Two charged anyons with statistics parameter 1/2 in a trap, between two solvable couplings

Two anyons in a plane gain the phase exp(iπα), α = 1/2, on exchange, and their wavefunction vanishes at contact. They have H = ½(p₁² + p₂² + r₁² + r₂²) + V in oscillator units, with V = 3.5/r at distance r. E is the lowest level with relative angular momentum −2 + α and an unexcited centre of mass.

Bounds are rounded outwards (lower ones down, upper ones up), and λ's fraction of the way between the solvable couplings is rounded down. Relative errors come from the printed numbers.

Write the state as f(r) times the free r^(3/2) exp(−r²/4). On f, H = 7/2 + K + V, and means ⟨…⟩ have the weight r⁴ exp(−r²/2). Here Krᵏ = k rᵏ − k(k + 3) rᵏ⁻². With V = λ/r and ε = E − 7/2, f = Σcₖrᵏ needs k(k + 3)cₖ = λcₖ₋₁ + (k − 2 − ε)cₖ₋₂, with c₀ = 1.

To end at degree 1 the series needs ε = 1, and then c₁ = (1/4)λ and c₂ = −1/10 + (1/40)λ². The largest zero of c₂, λ² = 4, λ ≈ 2.00000, gives the nodeless ground state f ≈ 1 + 0.5000r.

To end at degree 2 the series needs ε = 2, and then c₁ = (1/4)λ, c₂ = −1/5 + (1/40)λ² and c₃ = −(1/40)λ + (1/720)λ³. The largest zero of c₃, λ² = 18, λ ≈ 4.24264, gives likewise f ≈ 1 + 1.061r + 0.2500r².

ε(λ) is concave, being a minimum of linear functions, and λ = 3.5 lies at least 0.66885 of the way from 2.00000 to 4.24264, so ε ≥ 1 + 0.66885 ≥ 1.668. The two exact states, used as trial states, give the tangents 1 + 1.5 × 0.47145 ≤ 1.7072 and 2 − 0.74264 × 0.42309 ≤ 1.6858, whose slopes are their means of 1/r. The chord can be rescaled. Give the first problem 0.35 of the relative kinetic energy and 0.256 of the trap, and the second the rest. They use 2.00000(0.35³ × 0.256)^¼ + 4.24264(0.65³ × 0.744)^¼ ≈ 3.4998 of λ, so ε ≥ (7/2)√(0.35 × 0.256) + (9/2)√(0.65 × 0.744) − 5/2 ≥ 1.6770.

At λ = 3.5 itself, take ε = 1.589, the best from a scan, and stop at degree 2, working with exact coefficients and rounding only for display:
f ≈ 1 + 0.875r + 0.14735r²
(K + V − 1.589)f ≈ 0.0003500r + 0.06056r².
Both are positive, so Barta gives ε ≥ 1.589.

⟨Krᵏ⟩ = 0 and ⟨r⟩ = μ = (8/3)√(2/π) ≈ 2.127692 give ⟨r²⟩ = 5, ⟨r³⟩ = 6μ and ⟨r⁴⟩ = 35. So Barta's unrounded f has ⟨f²⟩ ≈ 14.077, mean 1.589 + 0.091963 and variance 0.000700. The series ends at degree 3 with one change of sign at λ ≈ 2.185, where the second level is therefore at least 3, and it rises with λ, so Temple subtracts 0.000700/(3 − 1.680963).

Against the estimate ε ≈ 1.68060031 from 14 powers:
method | ε | relative error
chord | ≥ 1.668 | 0.75%
rescaled chord | ≥ 1.6770 | 0.21%
series of degree 2 | ≥ 1.589 | 5.5%
Temple | ≥ 1.68043 | 0.010%
better tangent | ≤ 1.6858 | 0.31%
mean of Barta's f | ≤ 1.68097 | 0.022%
Hence 5.18043 ≤ E ≤ 5.18097.